A sum of squares for the Ising model in a tilted field on an infinite chain

Each site has a spin ½ with Pauli matrices X, Y, Z, and a string is a product of these. H is the sum of h over all shifts of the site numbers. Enclose the ground-state energy per site, e₀, for
  (a) h = −Z₁Z₂ − X₁ − Z₁
  (b) h = Z₁Z₂ − 3X₁ − 2Z₁

Bounds are rounded outwards (lower ones down, upper ones up). Unless stated otherwise, percentages come from the rounded numbers as printed.

(a) Giving each term its own lowest eigenvalue, e₀ ≥ −3. The aim is to write the energy as a constant plus squares A†A, whose means cannot be negative. H is unchanged by shifts. Average the ground state over them, and write ≃ between operators that then have equal means. In A†A, two strings with real coefficients leave a cross term only if they commute, and a relative factor i reverses that. Take
  A₁ = 2X₁ + 9Z₁ − 10Z₂ + 6iY₂ − 2iY₂Z₃
    A₁†A₁ = 225 − 40X₁Z₂ − 180Z₁Z₂ − 120X₂ + 40X₂Z₃ − 24Z₃ ≃ 225 − 180Z₁Z₂ − 120X₁ − 24Z₁
  A₂ = 5Z₁Z₂ − 5Z₂ − 2iY₁Z₂
    A₂†A₂ = 54 − 50Z₁ − 20X₁
Let W = A₁†A₁ + 3A₂†A₂, and compare it with the energy term by term:
operator | coefficient in W | in 180h
Z₁Z₂ | −180 | −180
X₁ | −120 + 3·(−20) = −180 | −180
Z₁ | −24 + 3·(−50) = −174 | −180
1 | 225 + 3·54 = 387 | 0
So 180h ≃ W − 387 − 6Z₁. As ⟨W⟩ ≥ 0 and no string's mean exceeds 1 in size, e₀ ≥ (−387 − 6)/180 = −131/60 ≥ −2.1834.

For an upper bound, take these blocks side by side (unnormalized, with Z = 1 on ↑), repeated every two sites:
  6|↑⟩ + |↓⟩ on site 1, with ⟨X₁⟩ = 12/37, ⟨Z₁⟩ = 35/37
  6|↑⟩ + |↓⟩ on site 2, with ⟨X₂⟩ = 12/37, ⟨Z₂⟩ = 35/37
A term's mean is the product of its parts' means in the blocks. The terms of h and of its shift by 1 give e₀ ≤ [−(35/37)·(35/37) − 12/37 − 35/37 − (35/37)·(35/37) − 12/37 − 35/37]/2 = −2964/1369 ≤ −2.1650.

Hence −2.1834 ≤ e₀ ≤ −2.1650, a gap of 0.85% of the trial energy's depth below the spectrum's mean (at 0). A ring of 12 sites gives −2.166 (uncertified). Of the unrounded lower bound's slack in that ring, in shares rounded to add up, the squares in turn hold 66%, 23%, and the leftover terms 11%.

(b) Term by term, e₀ ≥ −6. Average as before. Take
  A₁ = 5 − 6X₂ − 3iY₂ + iZ₁Y₂ + iY₂Z₃
    A₁†A₁ = 72 − 60X₂ − 36Z₂ + 12Z₁Z₂ + 12Z₂Z₃ − 6Z₁ − 6Z₃ + 2Z₁Z₃ ≃ 72 − 60X₁ − 48Z₁ + 24Z₁Z₂ + 2Z₁Z₃
  A₂ = 5 − 5X₁ − Z₁Z₃
    A₂² = 51 − 50X₁ − 10Z₁Z₃
Let W = 5A₁†A₁ + A₂²:
operator | in W | in 120h
Z₁Z₂ | 5·24 = 120 | 120
X₁ | 5·(−60) − 50 = −350 | −360
Z₁ | 5·(−48) = −240 | −240
Z₁Z₃ | 5·2 − 10 = 0 | 0
1 | 5·72 + 51 = 411 | 0
So 120h ≃ W − 411 − 10X₁. Thus e₀ ≥ (−411 − 10)/120 = −421/120 ≥ −3.5084.

For an upper bound, take the state, repeated every two sites:
  7|↑↑⟩ + 5|↑↓⟩ + 5|↓↑⟩ + 3|↓↓⟩ on sites 1 and 2, with ⟨X₁⟩ = ⟨X₂⟩ = 25/27, ⟨Z₁⟩ = ⟨Z₂⟩ = 10/27, ⟨Z₁Z₂⟩ = 2/27
The terms of h and of its shift by 1 give e₀ ≤ [2/27 − 3·(25/27) − 2·(10/27) + (10/27)·(10/27) − 3·(25/27) − 2·(10/27)]/2 = −2488/729 ≤ −3.4128.

Hence −3.5084 ≤ e₀ ≤ −3.4128, a gap of 2.8% of the trial energy's depth below the spectrum's mean (at 0). A ring of 12 sites gives −3.446. The squares hold 39%, 50%, and the leftover terms 11%.